Three electrons in a harmonic trap with a dimple, in one dimension

Three electrons (ħ = m = 1) move in the continuum on the whole line, in the potential v(x) = 0.125x² − exp(−(x − 0.25)²). They have the softened Coulomb repulsion w(r) = 0.5/√(r² + 0.25). E is the lowest doublet, and E′ the lowest quartet.

Bounds, including those on v, orbital energies and Onsager's cost, are rounded outwards (lower ones down, upper ones up). Gaps and the percentage recovered come from the printed numbers.

Cutting the line at ±7 with Neumann conditions can only lower E, and v ≥ 6.124 outside. With one, two or three electrons out there, their repulsion dropped and the rest bounded as below, the energy is at least −0.207 + 6.124 = 5.917, −0.394 + 2 × 6.124 = 11.854 or 3 × 6.124 = 18.372. So a lower bound for |x| < 7 holds on the whole line, up to 5.917.

Inside the cuts, orbitals 1 to 6 have energies of at least −0.394, 0.517, 1.084, 1.603, 2.122, 2.632. Dropping w gives E ≥ −2 × 0.394 + 0.517 = −0.271.

Onsager: w is positive definite, so the three electrons with countercharges 0.7, 1 and 0.8 at −1.25, 0 and 1.25 have energy ≥ 0, self-terms included. In place of their repulsion, v gains 0.7w(|x + 1.25|) + w(|x|) + 0.8w(|x − 1.25|), at a cost of ½(3 + 0.7² + 1² + 0.8²)w(0) + 1.5w(1.25) + 0.56w(2.5) ≤ 3.232. The new levels inside the cuts give E ≥ 2 × 0.947 + 1.539 − 3.232 = 0.201, recovering 37% of w's effect (about 1.27).

A preliminary trial state gives E ≤ 1.01. Bazley's inequality w ≥ P[P(w + c)⁻¹P]⁻¹P − c holds for any projection P and shift c > 0. If P keeps the orbital products with energy under the cutoff 1.01 + 3c, all others stay at or above 1.01, and a finite matrix gives the bound. Projected singly, the pairs in the orbitals (1,1,2), even or odd under exchange, would trade means for harmonic means:
pair | number | ⟨w⟩ | 1/⟨1/(w + 0.2)⟩ − 0.2
(1,1) even | 1 | 0.609 | 0.527
(1,2) odd | 1.5 | 0.425 − 0.110 ≈ 0.315 | 0.283
(1,2) even | 0.5 | 0.425 + 0.110 ≈ 0.535 | 0.445
First order is about −0.271 + 0.609 + 1.5 × 0.315 + 0.5 × 0.535 ≈ 1.078. The cutoff 1.61 keeps seven doublets and gives 0.942. The best trial state's main configurations in the first eight orbitals have these uncertified weights.
orbitals | energy | in that matrix's lowest state | in the best trial state
(1,1,2) | −2 × 0.394 + 0.517 = −0.271 | 0.9530 | 0.9354
(1,1,4) | −2 × 0.394 + 1.603 = 0.815 | 0.0233 | 0.0300
(1,2,3) | −0.394 + 0.517 + 1.084 = 1.207 | 0.0173 | 0.0241
(1,1,3) | −2 × 0.394 + 1.084 = 0.296 | 0.0063 | 0.0067
(1,2,5) | −0.394 + 0.517 + 2.122 = 2.245 | left out | 0.0008
(2,2,4) | 2 × 0.517 + 1.603 = 2.637 | left out | 0.0006
(1,1,6) | −2 × 0.394 + 2.632 = 1.844 | left out | 0.0006
all others | – | 0.0001 | 0.0018

Rayleigh–Ritz with walls at ±7 gives upper bounds, and gaps are relative to w's effect, 1.27.
c | cutoff | Neumann states | lower | upper | gap | time
0.2 | 1.61 | 7 | 0.942 | 1.011 | 5.4% | 0.11 s
0.5 | 2.51 | 17 | 0.971 | 1.007 | 2.8% | 0.12 s
1 | 4.01 | 48 | 0.989 | 1.003 | 1.1% | 0.14 s
2 | 7.01 | 199 | 0.9970 | 1.0002 | 0.25% | 0.20 s
3 | 10.01 | 512 | 0.9985 | 0.9997 | 0.094% | 0.49 s
So 0.9985 ≤ E ≤ 0.9997. The trial state has ⟨Σw⟩ ≈ 1.19 and largest natural occupations 1.989, 1.000, 0.009, 0.002.

The same method encloses the other state.
state | bound without w (inside the cuts) | main orbitals and weight | lower | upper | minus E
lowest quartet | 1.207 | (1,2,3), 97% | 1.990933 | 1.990967 | [0.991233, 0.992467]

Other repulsions give:
w | E | E′ − E
0.05/√(r² + 0.25) | [−0.13580, −0.13576] | [1.42509, 1.42515]
0.125/√(r² + 0.25) | [0.06250, 0.06266] | [1.34742, 1.34765]
0.25/√(r² + 0.25) | [0.38489, 0.38538] | [1.22246, 1.22313]
0.75/√(r² + 0.25) | [1.5692, 1.5711] | [0.78599, 0.78860]